Two strictly correlated electrons in a double dot

In continuous three-dimensional space, the density ρ is a sum of normalized Gaussians ∝ exp(−a|r − R|²) with centres R on the z axis: weight 1.1 with a = 1 at z = 0 and weight 0.9 with a = 1 at z = 2. At distance d the two electrons repel with 1/d. V is the least mean repulsion of any plan, a joint distribution of their positions with density ρ.

Bounds on V are rounded outwards (lower ones down, upper ones up). Percentages come from the printed numbers.

Let s be the distance from the z axis. Each electron has ⟨z⟩ = 0.9, a variance of 1.49 in z, and ⟨s²⟩ = 1.00. The mean d² is at most 4(1.49 + 1.00), which would need a fixed centre of mass. As 1/d is falling and convex in d², V ≥ 0.3168, which misses by 7.5% of V (in percentages, the best upper bound below stands for V). Independent electrons would repel by 0.639 (uncertified).

Putting them on opposite sides of the axis keeps ρ and maximizes d² = (z − z′)² + (s + s′)², which leaves a transport problem in the half-plane of (z, s). On a mesh, a plan that pairs cells gives an upper bound. A bilinear Kantorovich potential with u(r) + u(r′) ≤ 1/d everywhere gives V ≥ ∫ρu. Both allow for the curvature of 1/d, at most 2/d³, inside the cells, and for the density beyond the mesh.
cells | V ≥ | V ≤ | gap/V | time
18×6 | 0.302 | 0.348 | 13% | 0.2 s
30×10 | 0.3344 | 0.3442 | 2.9% | 0.3 s
48×16 | 0.34045 | 0.34314 | 0.79% | 1 s
72×24 | 0.34180 | 0.34279 | 0.29% | 11 s
108×36 | 0.34223 | 0.34264 | 0.12% | 120 s

Moving the dots, with their shapes fixed (72×24 cells):
centres | V ≥ | V ≤
0, 0.5 | 0.4341 | 0.4357
0, 1 | 0.4102 | 0.4117
0, 3 | 0.2770 | 0.2777

The rest is uncertified, from the finest mesh. For an electron at a given z, the table has the density per unit length, the mean number to its left, its partner's mean position and distance, u on and off the axis, and half the Hartree potential on the axis, which an independent partner would give. Only the potentials' slopes are comparable.
z | per length | number to the left | partner's z | distance | u, s = 0 | u, s = 0.9 | ½v_H
−1 | 0.23 | 0.09 | 1.6 | 3.0 | 0.130 | 0.105 | 0.61
−0.5 | 0.48 | 0.26 | 1.9 | 2.9 | 0.185 | 0.155 | 0.75
0 | 0.63 | 0.55 | 2.1 | 2.9 | 0.240 | 0.201 | 0.84
0.5 | 0.54 | 0.85 | 2.0 | 2.9 | 0.291 | 0.238 | 0.86
1 | 0.42 | 1.08 | −0.2 | 2.8 | 0.312 | 0.243 | 0.84
1.5 | 0.46 | 1.30 | −0.4 | 2.9 | 0.259 | 0.211 | 0.82
2 | 0.52 | 1.55 | −0.3 | 2.9 | 0.204 | 0.168 | 0.78
2.5 | 0.40 | 1.78 | −0.04 | 3.0 | 0.148 | 0.120 | 0.69
3 | 0.19 | 1.93 | 0.3 | 3.1 | 0.093 | 0.072 | 0.56

The plan has a correlation coefficient of −0.66 along the axis and −0.81 across it. Its mean d² is 8.5750, against the limit of 9.96, and d has mean 2.9252 and spread 0.13. With 1.08 electrons below z = 1, both lie on one side of it with probability 0.08; the least possible is 0.08, and independence gives 0.50.